Ground-state bootstrap of coupled anharmonic modes

On the whole of ℝ², with ħ = 1, H = ½(p_x² + p_y²) + V and
  V = −2x² + x⁴ + 2y² + y⁴ + 0.5x²y + 0.5xy + 0.25xy².
Bound the ground energy E₀ on both sides.

Bounds, including derived ones, are rounded outwards (lower ones down, upper ones up). Widths, growth factors and percentages come from the printed numbers, and keep two significant digits.

The partial derivatives of V are
  V_x = 4x³ + xy + 0.25y² − 4x + 0.5y
  V_y = 4y³ + 0.5x² + 0.5xy + 0.5x + 4y
Stationarity, ⟨[H, O]⟩ = 0, gives
  O = xp_x: ⟨p_x²⟩ = 4⟨x⁴⟩ + ⟨x²y⟩ + 0.25⟨xy²⟩ − 4⟨x²⟩ + 0.5⟨xy⟩
  O = yp_y: ⟨p_y²⟩ = 4⟨y⁴⟩ + 0.5⟨x²y⟩ + 0.5⟨xy²⟩ + 0.5⟨xy⟩ + 4⟨y²⟩
  O = p_x: 4⟨x³⟩ + ⟨xy⟩ + 0.25⟨y²⟩ − 4⟨x⟩ + 0.5⟨y⟩ = 0
  O = p_y: 4⟨y³⟩ + 0.5⟨x²⟩ + 0.5⟨xy⟩ + 0.5⟨x⟩ + 4⟨y⟩ = 0
So E₀ = ⟨ε⟩, with ε = 3x⁴ + 3y⁴ + 1.25x²y + 0.625xy² − 4x² + xy + 4y².

Every state has ⟨O†O⟩ ≥ 0, and the ground state also has ⟨O†[H, O]⟩ ≥ 0, as O cannot lower its energy. For O = ∂_x + W, with a polynomial W, these are ⟨P⟩ ≥ 0 and ⟨N⟩ ≥ 0, where
  P = xV_x + W² − W_x, N = ½V_xx − 2WV_x + 0.5|∇W|², and likewise in the other variables.

From below:
  O = ∂_x − 0.1 + 0.5x + 0.3y + 0.5y²: P₁ = 4x⁴ + 0.25y⁴ + x²y + 0.75xy² + 0.3y³ − 3.75x² + 0.8xy − 0.01y² − 0.1x − 0.06y − 0.49
  O = ∂_y + 0.2x + 2.2y + 0.2x² − 0.2y²: P₂ = 0.04x⁴ − 0.08x²y² + 4.04y⁴ + 0.08x³ + 1.38x²y + 0.42xy² − 0.88y³ + 0.04x² + 1.38xy + 8.84y² + 0.4y − 2.2
  ε − 0.5P₁ − 0.5P₂ = 0.98x⁴ + 0.04x²y² + 0.855y⁴ − 0.04x³ + 0.06x²y + 0.04xy² + 0.29y³ − 2.145x² − 0.09xy − 0.415y² + 0.05x − 0.17y + 1.345
This equals 0.04 + vᵀGv, where the positive pivots of G's Gaussian elimination show that it is a sum of squares:
  v = (y², x², y, x, 1), G = [0.855, 0.02, 0.145, 0.02, −0.263; 0.02, 0.98, 0.03, −0.02, −1.09; 0.145, 0.03, 0.111, −0.045, −0.085; 0.02, −0.02, −0.045, 0.035, 0.025; −0.263, −1.09, −0.085, 0.025, 1.305], pivots ≈ 0.86, 0.98, 0.086, 0.0074, 0.023
Hence E₀ ≥ 0.04.

From above:
  O = ∂_x + 2.3x: N₃ = −18.4x⁴ − 4.6x²y − 1.15xy² + 24.4x² − 2.3xy + 0.5y + 0.645
  O = ∂_y + 2.8y: N₄ = −22.4y⁴ − 2.8x²y − 2.8xy² − 2.8xy − 16.4y² + 0.25x + 5.92
  −ε − 0.164N₃ − 0.202N₄ − 0.003V_x + 0.012V_y = 0.0176x⁴ + 1.5248y⁴ − 0.012x³ + 0.07x²y + 0.1292xy² + 0.048y³ + 0.0044x² − 0.0542xy − 0.68795y² − 0.0325x − 0.0355y − 1.30162
This equals −1.42 + vᵀGv:
  v = (y², x², y, x, 1), G = [1.5248, 0, 0.024, 0.0646, −0.39; 0, 0.0176, 0.035, −0.006, −0.007; 0.024, 0.035, 0.09205, −0.0271, −0.01775; 0.0646, −0.006, −0.0271, 0.0184, −0.01625; −0.39, −0.007, −0.01775, −0.01625, 0.11838], pivots ≈ 1.5, 0.018, 0.022, 0.0017, 0.016
Hence E₀ ≤ 1.42.

Give weight 1 to x and y and weight 2 to each momentum. Both conditions, for all O up to a total weight, and stationarity, for products of two such O, form a semidefinite program in the moments. Its least and greatest ⟨H⟩ bound E₀, and its duals are checked exactly. The width between the bounds is relative to the zero-point energy, E₀ − min V ≈ 2.11.

constraints | free moments | lower | upper | width | seconds
⟨V⟩ with position moments only | 14 | −1.1151 | none | — | 0.01
weight 2, without ⟨O†[H, O]⟩ ≥ 0 | 11 | 0.13 | none | — | 0.02
weight 2 (8 operators) | 17 | 0.13 | 1.37 | 0.59 | 0.03
weight 3 (16 operators) | 35 | 0.954 | 1.22 | 0.13 | 0.09
weight 4 (30 operators) | 52 | 0.99211 | 1.070 | 0.037 | 0.4
weight 5 (50 operators) | 85 | 0.9925191 | 0.99297 | 2.1×10⁻⁴ | 3
weight 6 (80 operators) | 115 | 0.99252484 | 0.9925261 | 6.0×10⁻⁷ | 16
weight 7 (120 operators) | 167 | 0.99252496 | 0.99252497 | 4.7×10⁻⁹ | 68

Trial states give E₀ ≤ 1.005 (Hartree product) and E₀ ≤ 0.99252497 (44 oscillator states a variable). The bootstrap's upper bound passes the first at weight 5.

With constraints left out at weight 5, each bound's distance from the opposite end of the best interval, [0.99252496, 0.99252497], grows by the factor in brackets:

restriction | lower | upper
momenta appear in no product | 0.945 (×8100) | 1.25 (×580)
no product of two momenta | 0.99190 (×110) | 1.071 (×180)
⟨O†[H, O]⟩ ≥ 0 only to weight 4, stationarity kept | 0.99211 (×71) | 1.070 (×170)
⟨O†O⟩ only to weight 4 | 0.992469 (×9.5) | 1.0010 (×19)
no O of weight 5 acts on y | 0.992514 (×1.9) | 0.9945 (×4.4)

The same constraints bound other means. The further columns are uncertified.

mean of | certified at weight 5 | a loose optimum at weight 2, without ⟨O†[H, O]⟩ ≥ 0 | Hartree product state
x | [−0.0210, −0.0198] | 0.0070 | −0.042
y | [−0.04331, −0.04321] | −0.074 | −0.044
x² | [0.59312, 0.59327] | 1.08 | 0.59
y² | [0.20436, 0.20438] | 0.24 | 0.20
xy | [−0.03225, −0.03216] | −0.085 | 0.0018
x⁴ | [0.75823, 0.75856] | 1.17 | 0.74
p_x² | [0.60366, 0.60439] | 0.24 | 0.60

The covariance of x and y is in [−0.03316, −0.03301], so they are anticorrelated. A Gaussian with variances 0.44 and 0.2, centred at (−0.03, −0.03), gives E₀ ≤ 1.126, above the best upper bound by 6.3% of the zero-point energy. The harmonic approximation min V + ½Σω, with min V ≈ −1.115 and ω ≈ 2.15, 3.04, gives 1.48, which is provably too high.